Which orbitals give the best lower bound from a few operators: one C–O σ bond and one unpaired electron of Sc(CO)₂ with its C4–O5 bond stretched to 1.85 Å

Sc(CO)₂, linear at the metal, with its C4–O5 bond stretched from 1.15 to 1.85 Å. We keep 3 electrons in 3 localized ROHF/def2-SVP orbitals of the doublet, and freeze the other 46. Filled in the mean field: 1 = σ(C4–O5). Half filled: 2 = p(C4). Empty: 3 = σ*(C4–O5).

Let a_p and b_p remove an up and a down electron from orbital p, and E_pq = a_p†a_q + b_p†b_q. Then H = Σ h_pq E_pq + ½ Σ (pq|rs) (E_pq E_rs − δ_qr E_ps) is defined by these rounded integrals, with h_pq = h_qp and (pq|rs) = (qp|rs) = (rs|pq). Any others are set to zero. That can drop small repulsion integrals, apart from their mean field, which we add to h. With that and the rounding, this H is only a model of the active space. Energies are in millihartree.
h11 = −1436, h22 = −1210, h33 = −970, h13 = −116
(11|11) = 549, (11|22) = 414, (11|33) = 539, (22|22) = 501, (22|33) = 366, (33|33) = 641
(12|12) = 19, (13|13) = 176, (23|23) = 16
(11|13) = 18, (22|13) = 105, (33|13) = −98
(12|23) = 15

E₀ is the lowest energy of this finite-basis H for N↑ = 2 up and N↓ = 1 down electrons. Write u_p = a_p†a_p and d_p = b_p†b_p for the occupations. ⟨H⟩ is linear in the moments, the expectation values of normal-ordered products, which make up the reduced density matrices (RDMs). As H is real, we can take the state to be real, so that a product and its adjoint have the same moment. Minimizing ⟨H⟩ over all values of the moments that meet a chosen set of necessary conditions is a semidefinite program, and gives a lower bound (the variational 2-RDM method, or bootstrap).

The N-representability conditions that we impose are:
- Sum rules: ⟨(N↑ − 2)X⟩ = ⟨(N↓ − 1)X⟩ = 0, where X is 1, a_p†a_q or b_p†b_q.
- Box bounds: a product of occupations has a moment between 0 and 1, and any other moment is within ±0.5.
- ⟨A†A⟩ ≥ 0 for each single operator A that is a product of one or two creators or annihilators.
- The square O†O has ⟨O†O⟩ ≥ 0 for every real combination O of the operators in a chosen basis, so that their moment matrix ⟨A†B⟩ is positive semidefinite. It has a block for each way of changing N↑ and N↓: a†a (with b†b and 1), a†b, b†a, aa, ba, bb, a†a†, a†b†, b†b†, a, b, a† and b†. Complete blocks give the P (pair), Q (hole pair) and G (particle–hole) conditions.

This H is small enough to diagonalize, so we do that first. To make a trial state, we take the main kets of the exact lowest state, and optimize and round their amplitudes. This trial state, which we don't normalize, gives an upper bound. In its kets, pq creates the singlet pair a_p†b_q† + a_q†b_p†, pp creates a_p†b_p†, and a lone p creates a_p†.
ψ = 100|11 2⟩ − 19|33 2⟩ + 6|23 1⟩
Its energy is U ≈ −2759.074, and its correlation energy, counted from its first ket, is 35. The orbitals hold 1.92, 1.00 and 0.08 electrons. By the gap we mean U minus the lower bound, and by a gain or loss a rise or fall of the lower bound. We also solve with complete blocks beforehand, and use that bound and E₀ to judge our progress and decide when to stop.

We start with an empty basis. The bound is then −3660.

A complete block is the same condition in any orbitals, but a few operators are not, and nor are the box bounds. We add up to 13 operators in these orbitals, and then start again in atom-centred orbitals that span the same space. To set that budget, we made a first run in each set of orbitals, not shown here. Each could go past 13 operators while its gap was still large, but had to stop once it had 25 or more. They added 13 and 13 respectively. We took the smallest number, but at least 13. At each step we look for single operators or small groups that would rule out the current minimizer, and shortlist them, mainly by cheap estimates that use ψ. We try each candidate by solving again, and keep the one that raises the bound most per operator. Those that we show or work through are picked afterwards: the winner, and a sample that favours large gains and violations. Choices are made before rounding, and ties or very near ties are broken arbitrarily. Gains, losses and computed bounds follow from the rounded gaps, so a very small gain or loss shows as zero. Moments, matrix entries, weights and other diagnostics are each rounded from unrounded values, so they can disagree in the last digits, or show as zero when small. Numbers are computed in floating point unless they are called proved. Proved bounds are rounded outwards, and the windows between them come from the printed numbers, as do percentages. By the minimizer we mean the optimal moments, taken near their analytic centre if they aren't unique.

The dual solution is a certificate: it writes ⟨H⟩ as the bound plus nonnegative terms, such as weighted squares. A term's slack is its value in ψ, so the slacks add up to the gap and show where the bound, or ψ, falls short. In a tight certificate, an operator's square can therefore have a large weight only if the operator nearly annihilates ψ. A certificate's split into squares isn't unique, so squares that we quote in different places can come from different splits.

Step 1. The gap is 901. We try 22 candidates, and show 10.
(a) The minimizer has ⟨a1†b3†b1a3⟩ = −0.5 (0.00 in ψ; coefficient 352 in ⟨H⟩, counting every term with this moment), ⟨u3⟩ = 0, ⟨d3⟩ = 0, ⟨u1u3⟩ = 0 and ⟨d1d3⟩ = 0. For O = a1†a3 + b1†b3,
⟨O†O⟩ = [⟨u3⟩ − ⟨u1u3⟩] + [⟨d3⟩ − ⟨d1d3⟩] + 2⟨a1†b3†b1a3⟩ = 0.00 + 0.00 − 1.00 = −1.00, against 0.07 in ψ.
Adding a1†a3 and b1†b3 would constrain ⟨a1†b3†b1a3⟩, whose box-bound term has slack 176. They gain 176.
(b) The minimizer has ⟨u3b1†b3⟩ = 0.5 (0.00 in ψ; coefficient −196 in ⟨H⟩), ⟨d3a1†a3⟩ = 0.5 (0.01 in ψ; coefficient −196 in ⟨H⟩), ⟨u1d1⟩ = 1, ⟨u1d3⟩ = 0, ⟨u3d1⟩ = 0, ⟨u3d3⟩ = 0, ⟨u1b1†b3⟩ = 0.5, ⟨d1a1†a3⟩ = 0.5 and ⟨a1†b1†b3a3⟩ = −0.5. For O = b3a1 + b1a3 − b3a3 − 0.6 b1a1,
⟨O†O⟩ = ⟨u1d3⟩ + ⟨u3d1⟩ + ⟨u3d3⟩ + 0.36⟨u1d1⟩ + 2⟨a1†b3†b1a3⟩ − 2⟨d3a1†a3⟩ − 1.2⟨u1b1†b3⟩ − 2⟨u3b1†b3⟩ − 1.2⟨d1a1†a3⟩ + 1.2⟨a1†b1†b3a3⟩ = 0.36 (diagonal) − 4.80 (cross terms) = −4.44, against 0.21 in ψ.
Adding b1a1, b3a1, b1a3 and b3a3 would constrain ⟨a1†b3†b1a3⟩, ⟨u3b1†b3⟩, ⟨d3a1†a3⟩, ⟨a1†b1†b3a3⟩ and 2 more, whose box-bound terms have slack 176 + 156 + 116 + 112 + 47 = 607. They gain 642.
(c) The minimizer has ⟨d1⟩ = 1. For O = a1†b1 − a3†b3,
⟨O†O⟩ = [⟨d1⟩ − ⟨u1d1⟩] + [⟨d3⟩ − ⟨u3d3⟩] + 2⟨a1†b3†b1a3⟩ = 0.00 + 0.00 − 1.00 = −1.00, against less than 0.01 in ψ.
Adding a1†b1 and a3†b3 would constrain ⟨a1†b3†b1a3⟩, whose box-bound term has slack 176. They gain 176.
Gains from other candidates: a1†b3 and a3†b3 → 124; b1†a1, b1†a3 and b3†a3 → 178; b3a1 and b1a3 → 176; b3a1, b1a3 and b3a3 → 456; a1†b2†, a2†b1† and a2†b3† → 161; a1†b2†, a2†b1†, a2†b3† and a3†b2† → 206; a1†b3† and a3†b1† → 176.
We keep b1a1, b3a1, b1a3 and b3a3. To see why b3a3 and b1a1 go together, note that b3a3|33 2⟩ = b1a1|11 2⟩. These kets have amplitudes −19 and 100 in ψ, so they cancel in b3a3 + 0.19 b1a1. Its square averages to 0 in ψ, against 0.035 for b3a3 alone. The new certificate has b1a1 in the square of b3a3 − 0.26 b1a3 − 0.23 b3a1 + 0.22 b1a1, with weight 817, and its cross terms with b1a1 supply all of the coefficient 352 of ⟨a1†b1†b3a3⟩ in ⟨H⟩.

Step 2. The gap is 258.8. We try 22 candidates, and show 7.
Terms with most slack, taking at most one from each block: 84(0.5 + ⟨d2a1†a3⟩) has 42; 94(0.5 + ⟨u2b1†b3⟩) has 42.
(a) The minimizer has ⟨a2†b2†b1a3⟩ = −0.5 (0.00 in ψ; coefficient 30 in ⟨H⟩), ⟨u2d2⟩ = 0 and ⟨u3d1⟩ = 0.01. For O = b2a2 + b1a3,
⟨O†O⟩ = ⟨u2d2⟩ + ⟨u3d1⟩ + 2⟨a2†b2†b1a3⟩ = 0.00 + 0.01 − 1.00 = −0.99, against 0 in ψ.
Adding b2a2 would constrain ⟨a1†b1†b2a2⟩, ⟨a2†b2†b3a3⟩, ⟨a1†b3†b2a2⟩ and ⟨a2†b2†b1a3⟩, whose box-bound terms have slack 19 + 16 + 15 + 15 = 65. It gains 63.7.
(b) The minimizer has ⟨u2b1†b3⟩ = −0.5 (−0.06 in ψ; coefficient 210 in ⟨H⟩), ⟨u2⟩ = 0.95, ⟨d1⟩ = 0.96, ⟨d3⟩ = 0.04, ⟨u2d1⟩ = 0.95, ⟨u2d3⟩ = 0 and ⟨b1†b3⟩ = −0.22. For O = a2†b3† + 0.9 a2†b1†,
⟨O†O⟩ = [1 − ⟨u2⟩ − ⟨d3⟩ + ⟨u2d3⟩] + 0.81[1 − ⟨u2⟩ − ⟨d1⟩ + ⟨u2d1⟩] + 1.8[⟨u2b1†b3⟩ − ⟨b1†b3⟩] = 0.01 + 0.03 − 0.50 = −0.46, against 0.006 in ψ.
Adding a2†b1† and a2†b3† would constrain ⟨u2b1†b3⟩, whose box-bound term has slack 42. They gain 28.5.
Gains from other candidates: a1†a3 and d2 → 66.3; a3†a1 and d2 → 41.3; b1†a1, b1†a3 and b2†a2 → 96.8; b2a1, b3a2 and b2a3 → 97.3; a1†b2†, a2†b3† and a3†b2† → 27.3.
We keep b2a2, which takes a pair from p(C4).

Step 3. The gap is 195.1. We try 22 candidates, and show 8.
(a) The minimizer has ⟨a2†b3†b2a3⟩ = −0.5 (0.00 in ψ; coefficient 32 in ⟨H⟩), ⟨d2a1†a3⟩ = −0.5 (0.00 in ψ; coefficient 210 in ⟨H⟩), ⟨a1†b2†b3a2⟩ = −0.5 (−0.01 in ψ; coefficient 30 in ⟨H⟩), ⟨u1d2⟩ = 0.01, ⟨u2d3⟩ = 0 and ⟨u3d2⟩ = 0. For O = b2a1 + b3a2 + b2a3,
⟨O†O⟩ = ⟨u1d2⟩ + ⟨u2d3⟩ + ⟨u3d2⟩ + 2⟨a1†b2†b3a2⟩ + 2⟨d2a1†a3⟩ + 2⟨a2†b3†b2a3⟩ = 0.01 + 0.00 + 0.00 − 1.00 − 1.00 − 1.00 = −2.99, against 0.03 in ψ.
Adding b2a1, b3a2 and b2a3 would constrain ⟨d2a1†a3⟩, ⟨a2†b3†b2a3⟩ and ⟨a1†b2†b3a2⟩, whose box-bound terms have slack 41 + 16 + 15 = 72. They gain 97.5, though none of them helps alone.
(b) The minimizer has ⟨u2d1⟩ = 0.95, ⟨u2b1†b3⟩ = −0.5, ⟨a1†b2†b1a2⟩ = −0.5 and ⟨a2†b1†b2a3⟩ = −0.5. For O = b2a1 + b3a2 + b2a3 + 0.7 b1a2,
⟨O†O⟩ = ⟨u1d2⟩ + ⟨u2d3⟩ + ⟨u3d2⟩ + 0.49⟨u2d1⟩ + 2⟨a1†b2†b3a2⟩ + 2⟨d2a1†a3⟩ + 1.4⟨a1†b2†b1a2⟩ + 2⟨a2†b3†b2a3⟩ + 1.4⟨u2b1†b3⟩ + 1.4⟨a2†b1†b2a3⟩ = 0.48 (diagonal) − 5.10 (cross terms) = −4.62, against 0.34 in ψ.
Adding b2a1, b1a2, b3a2 and b2a3 would constrain ⟨u2b1†b3⟩, ⟨d2a1†a3⟩, ⟨a1†b2†b1a2⟩, ⟨a2†b3†b2a3⟩ and 2 more, whose box-bound terms have slack 42 + 41 + 19 + 16 + 28 = 146. They gain 167.7.
Gains from other candidates: a2†a1, a2†a3, b2†b1 and b2†b3 → 56.5; a2†a1, a2†a3 and b2†b3 → 29.1; a1†b2 and a3†b2 → 66.5; a1†b3 and a2†b2 → 15.0; a1†b2†, a2†b1†, a2†b3† and a3†b2† → 95.7; a2†b1† and a2†b3† → 29.2.
We keep b2a1, b1a2, b3a2 and b2a3.

If a square averages to −v at the minimizer, forcing it up to zero should raise the bound by about kv²/2, where k is its stiffness. A new operator often gains more than that, since it allows other squares too. One extra solve gives the stiffness of every square: 1/k = gᵀ(∇²Φ)⁻¹g, where g is the gradient of that average with respect to the independent moments, and Φ = −μ Σ log det is the interior-point solver's barrier, summed over the blocks and scalar inequalities, at the central path's point with μ = gap/200. These estimates can be a poor guide, so we leave them out at steps where box bounds account for much of the gap, and out of a step's table, or its set of worked examples, if that has an estimate far above the gap.

Step 4. The gap is 27.38. We try 22 candidates, and show 10.
(a) The minimizer has ⟨u1b1†b3⟩ = 0.19 (−0.06 in ψ; coefficient 36 in ⟨H⟩) and ⟨a1†a3⟩ = −0.22 (0.01 in ψ; coefficient −232 in ⟨H⟩). For A = a1†b1†, B = a1†b3† and C = a3†b3†,
⟨A†A⟩ = 1 − ⟨u1⟩ − ⟨d1⟩ + ⟨u1d1⟩ = 0.02
⟨A†B⟩ = −⟨b1†b3⟩ + ⟨u1b1†b3⟩ = 0.15, ⟨B†B⟩ = 1 − ⟨u1⟩ − ⟨d3⟩ + ⟨u1d3⟩ = 0
⟨A†C⟩ = ⟨a1†b1†b3a3⟩ = −0.22, ⟨B†C⟩ = −⟨a1†a3⟩ + ⟨d3a1†a3⟩ = 0.17, ⟨C†C⟩ = 1 − ⟨u3⟩ − ⟨d3⟩ + ⟨u3d3⟩ = 0.91
So O = A − B + 0.4C has ⟨O†O⟩ = −0.45, against 0.042 in ψ.
Adding a1†b1†, a1†b3† and a3†b3† would give the enlarged matrix the lowest eigenvalue −0.21, whose eigenvector's square has stiffness 910, which suggests a gain of 20. They gain 22.44.
(b) The minimizer has ⟨u1b1†b3⟩ = 0.19 (−0.06 in ψ; coefficient 36 in ⟨H⟩), ⟨d1⟩ = 0.92, ⟨d3⟩ = 0.06, ⟨u1d1⟩ = 0.92, ⟨u1d3⟩ = 0.04 and ⟨b1†b3⟩ = 0.04. For O = a1†b1 + 0.9 a1†b3,
⟨O†O⟩ = [⟨d1⟩ − ⟨u1d1⟩] + 0.81[⟨d3⟩ − ⟨u1d3⟩] + 1.8[⟨b1†b3⟩ − ⟨u1b1†b3⟩] = 0.00 + 0.02 − 0.27 = −0.25, against 0.028 in ψ.
Adding a1†b1 and a1†b3 would give eigenvalue −0.14 and stiffness 1100, so we expect 11. They gain 15.73.
Gains from other candidates: the constant, u2 and b1†b3 → 11.79; a2†a1 and b1†b2 → 1.79; a1†b1, a1†b3 and a3†b1 → 23.35; a1†b3 and a3†b1 → 3.19; a2†b1 and a2†b3 → 14.41; a1†b1† and a1†b3† → 15.73; a1†b1†, a1†b3† and a2†b2† → 17.23; a2†b1† and a2†b3† → 14.33.
We keep a1†b1 and a1†b3. The new certificate has a1†b3 in the square of a1†b1 + 0.54 a1†b3, with weight 115.

Step 5. The gap is 11.65. We try 15 candidates, and show 7.
Terms with most slack: the square of b3a2 + 0.15 b1a2 + 0.1 b2a1 + … with weight 99 has 4.0; the square of a1†b1 + 0.54 a1†b3 with weight 115 has 1.1.
add | lowest eigenvector of the enlarged matrix | eigenvalue −v | eigenvector's square in ψ | k | kv²/2 | gain
a1†a2, b1†b2 | 0.7 b1†b2 + 0.7 a1†a2 | −0.10 | 0.018 | 530 | 2.7 | 2.04
a1†b2, a2†b1 | 0.7 a1†b2 − 0.7 a2†b1 | −0.12 | 0 | 380 | 2.7 | 1.92
a2†b2 | 0.7 a2†b2 − 0.7 a1†b1 + 0.04 a1†b3 | −0.12 | 0.002 | 400 | 2.9 | 2.40
a3†b1 | 0.9 a1†b3 + 0.4 a1†b1 − 0.2 a3†b1 | −0.038 | 0.0019 | 4000 | 2.9 | 7.62
a3†b3 | 0.8 a3†b3 + 0.6 a1†b3 + 0.05 a1†b1 | −0.017 | 0.0035 | 12000 | 1.7 | 3.01
a1†b2†, a2†b1† | 0.7 a1†b2† + 0.7 a2†b1† | −0.092 | 0.020 | 390 | 1.7 | 1.61
a1†b2†, a2†b3† | 0.9 a2†b3† − 0.5 a1†b2† | −0.0077 | 0.020 | 5400 | 0.16 | 0.14
We keep a3†b1, which moves an electron from σ(C4–O5) to σ*(C4–O5) and flips its spin. Note that a1†b3|33 2⟩ = −a3†b1|11 2⟩. These kets have amplitudes −19 and 100 in ψ, so they cancel in a1†b3 − 0.19 a3†b1. Its square averages to 0 in ψ, against 0.035 for a1†b3 alone. The new certificate has a3†b1 in the square of a1†b3 − 0.19 a3†b1 + 0.14 a1†b1, with weight 663, and its cross terms with a3†b1 supply 248 of the coefficient 352 of ⟨a1†b1†b3a3⟩ in ⟨H⟩.

Step 6. The gap is 4.03. We try 1 candidate.
Terms with most slack: the square of b2a2 + 0.17 b1a1 + 0.17 b1a3 + 0.1 b3a3 + … with weight 102 has 2.1.
Gains from some candidates: a2†b2 → 2.87.
We keep a2†b2, which flips the spin in p(C4). The new certificate has a2†b2 in the square of a1†b1 + 0.73 a1†b3 − 0.14 a3†b1 − 0.05 a2†b2, with weight 283, and its cross terms with a2†b2 supply 28 of the coefficient 38 of ⟨a1†b2†b1a2⟩ in ⟨H⟩.

With 13 operators added, the bound is −2760.237 and the gap is 1.163.

For a proof in whole numbers, we take the conditions that we chose, and leave out operators or split blocks wherever that loses little. We then search for whole numbers near their sum-of-squares certificate for 10⟨H⟩, by lattice reduction and simulated annealing. Each Gram matrix Z below is given by its lower triangle. It is positive semidefinite, since in Gaussian elimination every pivot is positive, and so Σ Z_AB ⟨A†B⟩ ≥ 0.

a1†b3: 4813
a1†b1: 918 945
a3†b1: −920 −172 176
a2†b2: −95 −138 15 103
Pivots: 4813, 770, 0.13, 29

b3a3: 4845
b3a1: −1240 4428
b1a3: −2019 1760 2720
b2a2: 160 150 150 1885
b1a1: 840 59 −252 190 176
Pivots: 4845, 4111, 1503, 1854, 0.15

b2a3: 2512
b2a1: 790 258
b3a2: 160 55 15
b1a2: 165 52 11 11
Pivots: 2512, 10, 2.5, 0.08

Single squares, with |O|² = O†O: 1476|a1†b2|²
Sum rules: (N↑ − 2)(−8110 + 2040 u1 + 1800 a1†a3 + 1910 u2 + 1590 u3 + 2049 d1 + 2078 b1†b3 + 1148 d2 + 1565 d3) + (N↓ − 1)(−11383 + 4210 u1 + 520 a1†a3 + 2080 u2 − 2431 d1 + 1800 b1†b3 − 2543 d2 − 2880 d3)
Subtract the averages of all these from 10⟨H⟩. For example, these coefficients of 10⟨H⟩ split as follows:
⟨a1†a3⟩: −2320 = −2320 (sum rules)
⟨b1†b3⟩: −2320 = 1836 (a†b) − 4156 (sum rules)
⟨a1†b1†b3a3⟩: 3520 = 1840 (a†b) + 1680 (ba)
⟨d3a1†a3⟩: −1960 = −2480 (ba) + 520 (sum rules)
⟨u2b1†b3⟩: 2100 = 22 (ba) + 2078 (sum rules)
The remainder is −27603 + 797⟨u3d1⟩ + 8924⟨d1d2⟩ + 8941⟨d1d3⟩ + 8923⟨d2d3⟩, which by the box bounds is at least −27603.
So E₀ ≥ −27603/10. The computed bound was −2760.237, so this shorter proof gives up 0.063.

With the trial state, we have proved −2760.300 ≤ E₀ ≤ −2759.073, a window of 1.227, or 3.5% of ψ's correlation energy. Our earlier diagonalization gave E₀ ≈ −2759.109, so the lower bound is off by 1.191 and the upper by 0.036.

Now take atom-centred orbitals. In terms of the first set of orbitals χ, they are:
1 = sp(C4→O5) ≈ 0.80χ1 + 0.61χ3
2 = p(O5→C4) ≈ 0.61χ1 − 0.80χ3
3 = py(C4) ≈ χ2
The integrals are rounded afresh, so E₀ may change a little:
h11 = −1377, h22 = −1029, h33 = −1210, h12 = −193
(11|11) = 673, (11|22) = 372, (11|33) = 498, (22|22) = 851, (22|33) = 282, (33|33) = 501
(12|12) = 9, (13|13) = 32, (23|23) = 2
(22|12) = −23, (33|12) = −5
(13|23) = −2

As before, we first diagonalize H, solve with complete blocks, and make a trial state:
ψ = 20|12 3⟩ + 17|11 3⟩ + 9|22 3⟩ + 2|13 2⟩
Its energy is U ≈ −2757.781, and its correlation energy, counted from the determinant of its most occupied natural orbitals, is 37. The orbitals hold 1.19, 0.81 and 1.00 electrons.

With the same starting basis, the bound is −3035.0.

Step 1. The gap is 277.2. We try 22 candidates, and show 12.
(a) The minimizer has ⟨a1†b3†b1a3⟩ = −0.5 (−0.03 in ψ; coefficient 64 in ⟨H⟩), ⟨d1⟩ = 0 (0.56 in ψ), ⟨d3⟩ = 0, ⟨u1d1⟩ = 0 and ⟨u3d3⟩ = 0. For O = a1†b1 − a3†b3,
⟨O†O⟩ = [⟨d1⟩ − ⟨u1d1⟩] + [⟨d3⟩ − ⟨u3d3⟩] + 2⟨a1†b3†b1a3⟩ = 0.00 + 0.00 − 1.00 = −1.00, against 0.23 in ψ.
Adding a1†b1 and a3†b3 would constrain ⟨a1†b3†b1a3⟩, whose box-bound term has slack 30. They gain 26.3.
(b) The minimizer has ⟨a1†b1†b3a3⟩ = −0.5 (0.00 in ψ; coefficient 64 in ⟨H⟩), ⟨u1d3⟩ = 0 and ⟨u3d1⟩ = 0. For O = a1†b3 − a3†b1,
⟨O†O⟩ = [⟨d3⟩ − ⟨u1d3⟩] + [⟨d1⟩ − ⟨u3d1⟩] + 2⟨a1†b1†b3a3⟩ = 0.00 + 0.00 − 1.00 = −1.00, against 0 in ψ.
Adding a1†b3 and a3†b1 would constrain ⟨a1†b1†b3a3⟩, whose box-bound term has slack 32. They gain 32.0.
(c) The minimizer has ⟨u1u3⟩ = 1 (0.63 in ψ), ⟨u1⟩ = 1 and ⟨d1d3⟩ = 0. For O = a3†a1 + b3†b1,
⟨O†O⟩ = [⟨u1⟩ − ⟨u1u3⟩] + [⟨d1⟩ − ⟨d1d3⟩] + 2⟨a1†b3†b1a3⟩ = 0.00 + 0.00 − 1.00 = −1.00, against 0.50 in ψ.
Adding a3†a1 and b3†b1 would constrain ⟨a1†b3†b1a3⟩, whose box-bound term has slack 30. They gain 26.3.
Gains from other candidates: a1†a3 and b1†b3 → 26.3; a2†a1, u2 and b2†b1 → 33.0; u2 and b2†b1 → 15.0; b1†a1, b1†a2 and b2†a2 → 24.7; b3a1 and b1a3 → 26.3; b1a2 and b2a2 → 23.0; a1†b1†, a1†b2† and a2†b1† → 21.5; a1†b1† and a3†b3† → 32.0; a1†b3† and a3†b1† → 26.3.
We keep a1†b3 and a3†b1.

Step 2. The gap is 245.2. We try 22 candidates, and show 13.
(a) The minimizer has ⟨a1†b3†b1a3⟩ = −0.5 (−0.03 in ψ; coefficient 64 in ⟨H⟩), ⟨u1u3⟩ = 1 (0.63 in ψ), ⟨u3⟩ = 1, ⟨d3⟩ = 0 and ⟨d1d3⟩ = 0. For O = a1†a3 + b1†b3,
⟨O†O⟩ = [⟨u3⟩ − ⟨u1u3⟩] + [⟨d3⟩ − ⟨d1d3⟩] + 2⟨a1†b3†b1a3⟩ = 0.00 + 0.00 − 1.00 = −1.00, against 0.31 in ψ.
Adding a1†a3 and b1†b3 would constrain ⟨a1†b3†b1a3⟩, whose box-bound term has slack 30. They gain 26.3.
(b) The minimizer has ⟨a2†b1†b3a3⟩ = 0.5 (0.00 in ψ; coefficient −4 in ⟨H⟩), ⟨a2†b2†b3a3⟩ = −0.5 (0.00 in ψ; coefficient 4 in ⟨H⟩), ⟨a1†b2†b1a2⟩ = −0.5 (0.33 in ψ; coefficient 18 in ⟨H⟩), ⟨u1d2⟩ = 1, ⟨u2d1⟩ = 0, ⟨u2d2⟩ = 0, ⟨u3d3⟩ = 0, ⟨d2a1†a2⟩ = 0.5, ⟨u2b1†b2⟩ = 0.5 and ⟨a1†b2†b3a3⟩ = 0.5. For O = b1a2 − b2a2 − b3a3 + 0.6 b2a1,
⟨O†O⟩ = ⟨u2d1⟩ + ⟨u2d2⟩ + ⟨u3d3⟩ + 0.36⟨u1d2⟩ − 2⟨u2b1†b2⟩ − 2⟨a2†b1†b3a3⟩ + 1.2⟨a1†b2†b1a2⟩ + 2⟨a2†b2†b3a3⟩ − 1.2⟨d2a1†a2⟩ − 1.2⟨a1†b2†b3a3⟩ = 0.36 (diagonal) − 4.80 (cross terms) = −4.44, against 0.40 in ψ.
Adding b2a1, b1a2, b2a2 and b3a3 would constrain ⟨u2b1†b2⟩, ⟨a1†b2†b1a2⟩, ⟨d2a1†a2⟩, ⟨a1†b2†b3a3⟩ and 2 more, whose box-bound terms have slack 16 + 15 + 14 + 2 + 4 = 51. They gain 58.5.
(c) The minimizer has ⟨d3a1†a2⟩ = 0.5 (0.00 in ψ; coefficient −10 in ⟨H⟩), ⟨u1d3⟩ = 0 and ⟨u2d3⟩ = 0. For O = a1†b3 + a2†b3,
⟨O†O⟩ = [⟨d3⟩ − ⟨u1d3⟩] + [⟨d3⟩ − ⟨u2d3⟩] − 2⟨d3a1†a2⟩ = 0.00 + 0.00 − 1.00 = −1.00, against 0 in ψ.
Adding a2†b3 would constrain ⟨d3a1†a2⟩ and ⟨a2†b1†b3a3⟩, whose box-bound terms have slack 3 + 2 = 5. It gains 7.0.
Gains from other candidates: u2 and b2†b1 → 15.0; a3†a1 and b3†b1 → 26.3; a1†b1, a1†b2 and a3†b3 → 33.3; a3†b2 → 2.0; b1†a1, b1†a2 and b2†a2 → 24.7; b1†a2 and b2†a2 → 11.5; b1a1 and b2a2 → 9.0; b3a1 and b1a3 → 26.3; b1a2 and b2a2 → 23.0; a1†b3† and a3†b1† → 26.3.
We keep b2a1, b1a2, b2a2 and b3a3. The new certificate has b2a1 in the square of b2a2 − 0.39 b1a2 − 0.11 b2a1 + 0.09 b3a3, with weight 211, and its cross terms with b2a1 supply all of the coefficient −46 of ⟨d2a1†a2⟩ in ⟨H⟩.

In tables, O combines the new operators, and perhaps some already in the basis, so that its square has a negative average at the minimizer.

Step 3. The gap is 186.7. We try 22 candidates, and show 7.
The off-diagonal moments that lower the minimizer's energy most, relative to ψ, are ⟨a1†b3†b1a3⟩ = −0.5 (−0.03 in ψ; coefficient 64 in ⟨H⟩), ⟨a1†a2⟩ = 0.5 (0.44 in ψ; coefficient −386 in ⟨H⟩) and ⟨b1†b2⟩ = 0.5 (0.46 in ψ; coefficient −386 in ⟨H⟩).
add | O | ⟨O†O⟩ | in ψ | gain
a1†a3, b1†b3 | b1†b3 + 0.9 a1†a3 | −0.84 | 0.24 | 24.8
a1†b2, a2†b1 | a1†b2 − a2†b1 | −1.0 | 0.62 | 9.0
a2†b3 | a1†b3 + a2†b3 | −1.0 | 0 | 5.0
b2†a1, b2†a2 | b2†a1 − 0.9 b2†a2 | −0.84 | 0.007 | 12.0
b1a1 | b1a1 + b2a2 | −1.0 | 0.62 | 46.9
a1†b2†, a2†b2† | a2†b2† + 0.9 a1†b2† | −0.84 | 0.001 | 86.0
a1†b3†, a3†b1† | a3†b1† + 0.9 a1†b3† | −0.84 | 0.24 | 24.8
We keep b1a1, which takes a pair from sp(C4→O5). The operator b1a1 − 1.1 b2a1 takes an electron from the antibonding combination of sp(C4→O5) and p(O5→C4), φ1 − 1.1φ2 (where φ_p is orbital p), which holds only 0.04 down electrons. So its square averages to only 0.023 in ψ, against 0.26 for b1a1 alone. The new certificate has b1a1 in the square of b1a1 − 0.6 b2a1 + 0.2 b3a3 + 0.06 b2a2 + …, with weight 160, and its cross terms with b1a1 supply all of the coefficient 18 of ⟨a1†b1†b2a2⟩ in ⟨H⟩.

Step 4. The gap is 139.8. We try 22 candidates, and show 6.
Terms with most slack: 64(0.5 + ⟨a1†b3†b1a3⟩) has 30; the square of b2a2 + 0.23 b1a1 − 0.19 b1a2 − 0.16 b2a1 + … with weight 526 has 18; 25(0.5 − ⟨d3a1†a2⟩) has 12.
Off the diagonal, the energy is lowered most by ⟨a1†b3†b1a3⟩ = −0.5 (−0.03 in ψ; coefficient 64 in ⟨H⟩), ⟨a1†a2⟩ = 0.5 (0.44 in ψ; coefficient −386 in ⟨H⟩) and ⟨b1†b2⟩ = 0.50 (0.46 in ψ; coefficient −386 in ⟨H⟩).
add | O | ⟨O†O⟩ | in ψ | gain
a1†a3, b1†b3 | a1†a3 + b1†b3 | −1.0 | 0.31 | 31.2
a1†b1, a1†b2, a3†b3 | a3†b3 − 0.7 a1†b1 + 0.7 a1†b2 | −1.5 | 0.02 | 47.6
a2†b1, a2†b2, a3†b3 | a2†b1 + a3†b3 − 0.6 a2†b2 | −1.9 | 0.01 | 35.0
a2†b3 | a1†b3 + a2†b3 | −1.0 | 0 | 27.2
b3a1, b3a2, b1a3 | b3a1 − b3a2 + b1a3 | −3.0 | 0.44 | 50.3
a1†b2†, a2†b2† | a1†b2† + a2†b2† | −1.0 | <0.01 | 79.7
We keep a1†b2† and a2†b2†. The operator a1†b2† + 0.7 a2†b2† puts an electron into the bonding combination of sp(C4→O5) and p(O5→C4), φ1 + 0.7φ2, which already holds 0.96 up electrons. So its square averages to only 0.034 in ψ, against 0.30 for a1†b2† alone. The new certificate has a1†b2† in the square of a2†b2† + 0.82 a1†b2†, with weight 246.

Step 5. The gap is 60.1. We try 22 candidates, and show 7.
Slack in each block or other part of the certificate, leaving out any that rounds to zero: box bounds 45, single operators 14, a†b† 1.
Terms with most slack: 64(0.5 + ⟨a1†b3†b1a3⟩) has 30; the square of a1†b2 with weight 164 has 12; 203(0.5 − ⟨u3b1†b2⟩) has 9.
(a) The minimizer has ⟨a1†b3†b2a3⟩ = 0.5 (−0.02 in ψ; coefficient −4 in ⟨H⟩), ⟨a1†b3†b1a3⟩ = −0.5 (−0.03 in ψ; coefficient 64 in ⟨H⟩), ⟨u1d3⟩ = 0, ⟨u3d1⟩ = 0.63, ⟨u3d2⟩ = 0.28 and ⟨u3b1†b2⟩ = 0.5. For O = b3a1 − 0.8 b2a3 + 0.7 b1a3,
⟨O†O⟩ = ⟨u1d3⟩ + 0.64⟨u3d2⟩ + 0.49⟨u3d1⟩ − 1.6⟨a1†b3†b2a3⟩ + 1.4⟨a1†b3†b1a3⟩ − 1.12⟨u3b1†b2⟩ = 0.00 + 0.18 + 0.31 − 0.80 − 0.70 − 0.56 = −1.57, against 0.03 in ψ.
Adding b3a1, b1a3 and b2a3 would constrain ⟨a1†b3†b1a3⟩, ⟨u3b1†b2⟩ and ⟨a1†b3†b2a3⟩, whose box-bound terms have slack 30 + 9 + 2 = 41. They gain 43.5, though none of them helps alone.
(b) The minimizer has ⟨a1†b3†b2a3⟩ = 0.5 (−0.02 in ψ; coefficient −4 in ⟨H⟩) and ⟨a1†b3†b1a3⟩ = −0.5 (−0.03 in ψ; coefficient 64 in ⟨H⟩). For A = a3†b3, B = a1†b1, C = a1†b2 and D = a2†b2,
⟨A†A⟩ = ⟨d3⟩ − ⟨u3d3⟩ = 0
⟨A†B⟩ = −⟨a1†b3†b1a3⟩ = 0.5, ⟨B†B⟩ = ⟨d1⟩ − ⟨u1d1⟩ = 0.38
⟨A†C⟩ = −⟨a1†b3†b2a3⟩ = −0.5, ⟨B†C⟩ = ⟨b1†b2⟩ − ⟨u1b1†b2⟩ = 0.19, ⟨C†C⟩ = ⟨d2⟩ − ⟨u1d2⟩ = 0
⟨A†D⟩ = −⟨a2†b3†b2a3⟩ = 0.5, ⟨B†D⟩ = −⟨a1†b2†b1a2⟩ = −0.37, ⟨C†D⟩ = −⟨d2a1†a2⟩ = −0.19, ⟨D†D⟩ = ⟨d2⟩ − ⟨u2d2⟩ = 0.28
So O = A − 0.6B + 0.6C − 0.5D has ⟨O†O⟩ = −1.7, against 0.04 in ψ.
Adding a1†b1, a1†b2, a2†b2 and a3†b3 would constrain ⟨a1†b3†b1a3⟩, ⟨a2†b3†b2a3⟩ and ⟨a1†b3†b2a3⟩, whose box-bound terms have slack 30 + 2 + 2 = 34. They gain 58.2.
Gains from other candidates: a1†a3 and b1†b3 → 27.9; a1†b2, a2†b1 and a3†b3 → 16.4; b3a1, b3a2, b1a3 and b2a3 → 47.7; a1†b3† and a3†b1† → 19.3; a1†b3†, a3†b1† and a3†b2† → 21.3.
We keep a1†b1, a1†b2, a2†b2 and a3†b3. Note that a1†b2|22 3⟩ = −a2†b2|12 3⟩. These kets have amplitudes 9 and 20 in ψ, so they cancel in a1†b2 + 0.45 a2†b2. Its square averages to 0 in ψ, against 0.074 for a1†b2 alone. The new certificate has a2†b2 in the square of a1†b2 + 0.31 a2†b2 − 0.16 a1†b1 − 0.016 a3†b3, with weight 394, and its cross terms with a2†b2 supply all of the coefficient 4 of ⟨a2†b3†b2a3⟩ in ⟨H⟩.

With 13 operators added, the bound is −2759.687 and the gap is 1.906.

For a proof in whole numbers, we take the conditions that we chose, and leave out operators or split blocks wherever that loses little. We then search for whole numbers near their sum-of-squares certificate for 4⟨H⟩, by lattice reduction and simulated annealing. Each Gram matrix Z below is given by its lower triangle. It is positive semidefinite, since in Gaussian elimination every pivot is positive, and so Σ Z_AB ⟨A†B⟩ ≥ 0.

a1†b2: 2590
a3†b3: 8 1138
a1†b1: −812 −128 334
a2†b2: 449 −8 −83 127
Pivots: 2590, 1138, 66, 0.01

a3†b1: 584
a1†b3: −111 283
Pivots: 584, 262

b2a2: 1020
b2a1: −426 919
b1a1: 36 −792 878
b3a3: 8 −8 17 241
b1a2: −72 −47 20 −8 68
Pivots: 1020, 741, 62, 239, 0.24

a2†b2†: 844
a1†b2†: 803 764
Pivots: 844, 0.008

Single squares, with |O|² = O†O: 1695|a3†b2|² + 419|a2†b3|²
Sum rules: (N↑ − 2)(−4074 + 1098 u1 − 22 a1†a2 + 354 u2 + 766 u3 + 2576 d1 − 40 b1†b2 + 2823 d2 + 2703 d3) + (N↓ − 1)(−1274 − 428 u1 − 40 a1†a2 − 1156 u2 + 573 d1 − 24 b1†b2 − 182 d2 + 230 d3)
Subtract the averages of all these from 4⟨H⟩. For example, these coefficients of 4⟨H⟩ split as follows:
⟨a1†a2⟩: −1544 = −1606 (a†b†) + 62 (sum rules)
⟨b1†b2⟩: −1544 = −1624 (a†b) + 80 (sum rules)
⟨u3a1†a2⟩: −24 = −22 (sum rules) − 2 (remainder)
⟨a1†b2†b1a2⟩: 72 = 166 (a†b) − 94 (ba)
⟨a1†b1†b2a2⟩: 72 = 72 (ba)
⟨d2a1†a2⟩: −184 = −898 (a†b) − 852 (ba) + 1606 (a†b†) − 40 (sum rules)
⟨a1†b3†b1a3⟩: 256 = 256 (a†b)
⟨u2b1†b2⟩: −184 = −144 (ba) − 40 (sum rules)
⟨a2†b3†b2a3⟩: 16 = 16 (a†b)
⟨u3b1†b2⟩: −40 = −40 (sum rules)
The remainder is −11030 + 198⟨u3d3⟩ + 1061⟨d1d2⟩ + 1061⟨d1d3⟩ + 1072⟨d2d3⟩ − 2⟨u3a1†a2⟩ − 16⟨a2†b3†b1a3⟩, which by the box bounds is at least −11039.
So E₀ ≥ −11039/4. The computed bound was −2759.687, so this shorter proof gives up 0.063.

With the trial state, we have proved −2759.750 ≤ E₀ ≤ −2757.781, a window of 1.969, or 5.3% of ψ's correlation energy. Our earlier diagonalization gave E₀ ≈ −2757.804, so the lower bound is off by 1.946 and the upper by 0.023.

Each set of orbitals has its own trial state, and complete blocks would leave them gaps of 0.035 and 0.023. So to compare them, we give how far each gap is above that:
operators added, at most | localized orbitals | atom-centred orbitals
0 | 901 | 277.2
3 | 901 | 245.2
5 | 195.1 | 245.2
8 | 195.1 | 139.8
10 | 27.34 | 60.1
13 | 1.128 | 1.883